A three-state model of the dipole moment μ_z of thionyl chloride, bounded by hand

Thionyl chloride, Cl₂OS, has the SMILES ClS(Cl)=O, whose order numbers its heavy atoms. The conformer taken has these (x, y, z) in Å and their images under x → −x: Cl1 (1.57, −0.17, 0.89), S2 (0, 0.54, −0.27), O4 (0, −0.20, −1.51). Take the Coulomb Hamiltonian Ĥ of 22 electrons (36 more are frozen) in 13 orbitals: 7a″² 13a′² 8a″² 14a′² 15a′² 16a′² 9a″² 17a′² 10a″² 11a″² 18a′² of Hartree–Fock (RHF) in cc-pVDZ, and the lowest 2 of the 3 virtual combinations closest to the STO-3G space. A is the dipole moment μ_z, Σqz over all charges q, about the centre of nuclear charge (in D).

Keep only the RHF determinant Φ and the normalized parts 9a″ 18a′ → 19a′ 12a″ of ĤΦ and 18a′ → 19a′ of AΦ. In that order, rounding defines a finite model. With rows separated by semicolons, the energy above Φ's, in 0.01 Eh, is
H = [0, 6, 0; 6, 76, −1; 0, −1, 31],
and A = 0.981 + 0.1B, with
B = [0, 0, 36; 0, 2, 29; 36, 29, −11].
Enclose ⟨B⟩ in the lowest eigenvector ψ of H, whose eigenvalue is E₀. Bounds are rounded outwards.

The bounds on s² and 2sΔ, and the second proof's energy U, are rounded up before they are used. Widths and the percentage come from the printed numbers.

Without its first row and column, H has Gershgorin discs that start at 76 − 1 = 75 and 31 − 1 = 30. By interlacing, its second eigenvalue is at least β = 30. The discs of B give −76 ≤ B ≤ 54. A trial vector with mean energy U and variance σ² is within an angle of ψ whose sine s obeys s² ≤ σ²/(σ² + (β − U)²). If B has mean b and variance Δ² in it, splitting ψ along and across it gives b − 2sΔ − s²(b + 76) ≤ ⟨B⟩ ≤ b + 2sΔ + s²(54 − b).

Φ itself has U = b = 0, σ² = 6² = 36 and Δ² = 36² = 1296. So s² ≤ 36/(36 + 30²) ≈ 0.0385, 2sΔ ≤ 14.2, and ⟨B⟩ lies in [−18, 17].

First-order perturbation theory gives (1, −6/76, 0/31), and 20 times that rounds to v = (20, −2, 0). Then v·v = 404, Hv = (−12, −32, 2) and Bv = (0, −4, 662), so U = −176/404 ≈ −0.43564, σ² = 1172/404 − U² ≈ 2.7112, b = 8/404 ≈ 0.020 and Δ² = 438260/404 − b² ≈ 1085. So s² ≤ 2.7112/(2.7112 + 30.436²) ≈ 0.00292, 2sΔ ≤ 3.56, and ⟨B⟩ lies in [−3.8, 3.8].

Correcting each entry but the first by its residual over H_ii − U gives (20, −2 + 32.9/76.4, −2/31.4), and 5 times that rounds to v = (100, −8, 0). Then v·v = 10064, Hv = (−48, −8, 8) and Bv = (0, −16, 3368), so U = −4736/10064 ≈ −0.4705882, σ² = 2432/10064 − U² ≈ 0.020200, b = 128/10064 ≈ 0.013 and Δ² = 11343680/10064 − b² ≈ 1127. So s² ≤ 0.020200/(0.020200 + 30.471²) ≈ 2.18×10⁻⁵, 2sΔ ≤ 0.314, and ⟨B⟩ lies in [−0.31, 0.33].

Correcting each entry but the first by its residual over H_ii − U gives (100, −8 + 11.8/76.5, −8/31.5), and 5 times that rounds to v = (500, −39, −1). Then v·v = 251522, Hv = (−234, 37, 8) and Bv = (−36, −107, 16880), so U = −118451/251522 ≈ −0.47093694, σ² = 56189/251522 − U² ≈ 0.0016144, b = −30707/251522 ≈ −0.122 and Δ² = 284947145/251522 − b² ≈ 1133. So s² ≤ 0.0016144/(0.0016144 + 30.471²) ≈ 1.74×10⁻⁶, 2sΔ ≤ 0.0888, and ⟨B⟩ lies in [−0.22, −0.03].

A second proof needs no gap. If H + λB − L is positive, its mean in ψ gives λ⟨B⟩ ≥ L − E₀ ≥ L − U, with U = −0.47093 from the last v. Each L is just under the lowest eigenvalue of H + λB, found numerically, at the best of 12 round λ of each sign. For λ = 0.001 and L = −0.47116 that matrix is [0.47116, 6, 0.036; 6, 76.47316, −0.971; 0.036, −0.971, 31.46016]. Eliminating from the last row up, exactly but shown rounded, leaves [0.471119, 6.001111; 6.001111, 76.443191], and finally 0.471119 − 6.001111²/76.443191 ≈ 6×10⁻⁶. All pivots are positive, so ⟨B⟩ ≥ (−0.47116 + 0.47093)/0.001 = −0.23.

For λ = −0.001 and L = −0.47085 that matrix is [0.47085, 6, −0.036; 6, 76.46885, −1.029; −0.036, −1.029, 31.48185]. Eliminating from the last row up, exactly but shown rounded, leaves [0.470809, 5.998823; 5.998823, 76.435217], and finally 0.470809 − 5.998823²/76.435217 ≈ 6×10⁻⁶. All pivots are positive, so ⟨B⟩ ≤ (−0.47085 + 0.47093)/(−0.001) = −0.08.

The second proof's interval is 1.3 times narrower than the first proof's best. Together they put ⟨B⟩ in [−0.22, −0.08], and this model's ⟨A⟩ in [0.959, 0.973] D. Diagonalization (uncertified) gives E₀ = −0.47096, a second eigenvalue of 31.0 against β = 30, and ⟨B⟩ = −0.155, of whose size the width is 90%. With all ¹A′ states of these orbitals, ⟨A⟩ would be 0.68; the bounds cover neither the truncation nor the rounding.